The head of the 1 ← 0 band of ⁹Be¹¹⁸Sn

For the ³Σ⁻ state of ⁹Be¹¹⁸Sn, with electron spin ignored, let ρ = r/(2.386 Å) > 0 be the scaled bond length and z = 1 − 1/ρ. At rotational quantum number J, in cm⁻¹,

H_J = 0.3537(−d²/dρ² + J(J + 1)/ρ²) + V, V = 127300z² − 182000z³ − 321000z⁴ − 153000z⁵ + 3300000z⁶.

The constant B = 0.3537 belongs to the reduced mass 8.3722 u. V was fitted to CCSD(T)/def2-TZVPP energies from 2.04 to 2.98 Å (rms error 3 cm⁻¹ about its unrounded minimum) and made to keep a single well outside that range; the rounded numbers define H_J.

Its eigenvalues are E(v, J), v = 0, 1, …. The R branch has lines R(J) = E(1, J + 1) − E(0, J). Find a J at which they stop rising and turn back, and prove it. All claims are about this model, not about experiment.

Bounds, including derived ones, are rounded outwards (lower ones down, upper ones up). Widths come from the rounded bounds, not all of which are printed.

An uncertified grid solution has rotational constants B₀ = 0.351519 and B₁ = 0.347033. With m = J + 1 the lines are then near 413.75 + 0.698552m − 0.004486m², highest at J ≈ 76.9. The centrifugal term −4Dm³, with D = 0.3537²/127300 = 9.83×10⁻⁷, moves this to 70.2, and the grid's own lines peak at J = 66. A proof needs opposite signs for

R(66) − R(65) = E(1, 67) − E(1, 66) − E(0, 66) + E(0, 65),
R(67) − R(66) = E(1, 68) − E(1, 67) − E(0, 67) + E(0, 66).

Upper bounds alone decide neither. Sharp lower bounds up to v = 1 need a rough one on v = 2. Sturm's theorem gives V ≥ 62300(z + 0.009)² − 11 on z < 1. This Kratzer potential has the exact levels 62300·1.009²·(1 − g/n²) − 11, with g = 62300/0.3537 = 176137.970 and n = v + ½ + √(g + (J + ½)²). Hence E(2, 65) ≥ 2219.6 (n = 427.268431), E(2, 66) ≥ 2264.1 (n = 427.423781), E(2, 67) ≥ 2309.1 (n = 427.581428) and E(2, 68) ≥ 2354.8 (n = 427.741367).

At J = 67, the 2 functions ρ^(571.7 + k) exp(−560ρ), k = 0, 1, have Ritz values θ = 1791.41, 2184.37, rounded up. The residuals (H − θᵢ)φᵢ of the Ritz vectors have the Gram matrix

G ≈ [158.3, −75.13; −75.13, 586.5].

The distances to 2309.1 are d = 517.7, 124.7. Lehmann's lower bounds are the eigenvalues of the matrix form of Temple's formula,

θᵢδᵢⱼ − Gᵢⱼ/√(dᵢdⱼ) ≈ [1791.10, 0.30; 0.30, 2179.66],

namely E(0, 67) ≥ 1791.09 and E(1, 67) ≥ 2179.65.

The table's first two rows take their upper bounds from ρ^571.7 to ρ^572.7, times exp(−560ρ), and each later row adds one power at either end. Widths of enclosures are relative to 2B = 0.7074, the spacing of lines near the band's origin. Bounds that are not printed are kept to 7 decimals. Lehmann's times leave out optimizing the Kratzer potential and the exponents.

lower bounds | width of E(0, 67) | width of E(1, 67) | R(66) − R(65) | R(67) − R(66) | time
Kratzer | 8180% | 22900% | [−220, 220] | [−220, 220] | 200 ms
Lehmann, 2 functions | 45% | 667% | [−6, 6] | [−6, 6] | 20 ms
Lehmann, 4 functions | 0.23% | 622% | [−4.4, 4.5] | [−4.4, 4.4] | 20 ms
Lehmann, 6 functions | 0.066% | 1.9% | [−0.010, 0.019] | [−0.023, 0.006] | 30 ms
Lehmann, 8 functions | 0.00020% | 0.29% | [0.0026, 0.0066] | [−0.0105, −0.0059] | 40 ms
Lehmann, 10 functions | 4.2×10⁻⁵% | 0.0057% | [0.004645, 0.004722] | [−0.008119, −0.008033] | 40 ms
Lehmann, 12 functions | 1.4×10⁻⁵% | 0.00020% | [0.0046838, 0.0046866] | [−0.0080757, −0.0080724] | 50 ms

Both signs are first decided with 8 functions. The last row gives

J | E(0, J) | E(1, J + 1) | R(J)
65 | [1700.1397294, 1700.1397295] | [2138.6128566, 2138.6128578] | [438.4731271, 438.4731284]
66 | [1745.3805719, 1745.3805720] | [2183.8583842, 2183.8583856] | [438.4778122, 438.4778137]
67 | [1791.2704910, 1791.2704911] | [2229.7402291, 2229.7402308] | [438.4697380, 438.4697398]

So the R branch of ⁹Be¹¹⁸Sn turns back at J = 66, about 24.7 cm⁻¹ above the band's origin. The rigid estimate 76.9 is 11 lines too late, and the corrected one, 70.2, is 4 lines too late.

Gaps and ratios use the printed bounds unless stated. Intermediate decimals and uncertified values are each rounded from full precision.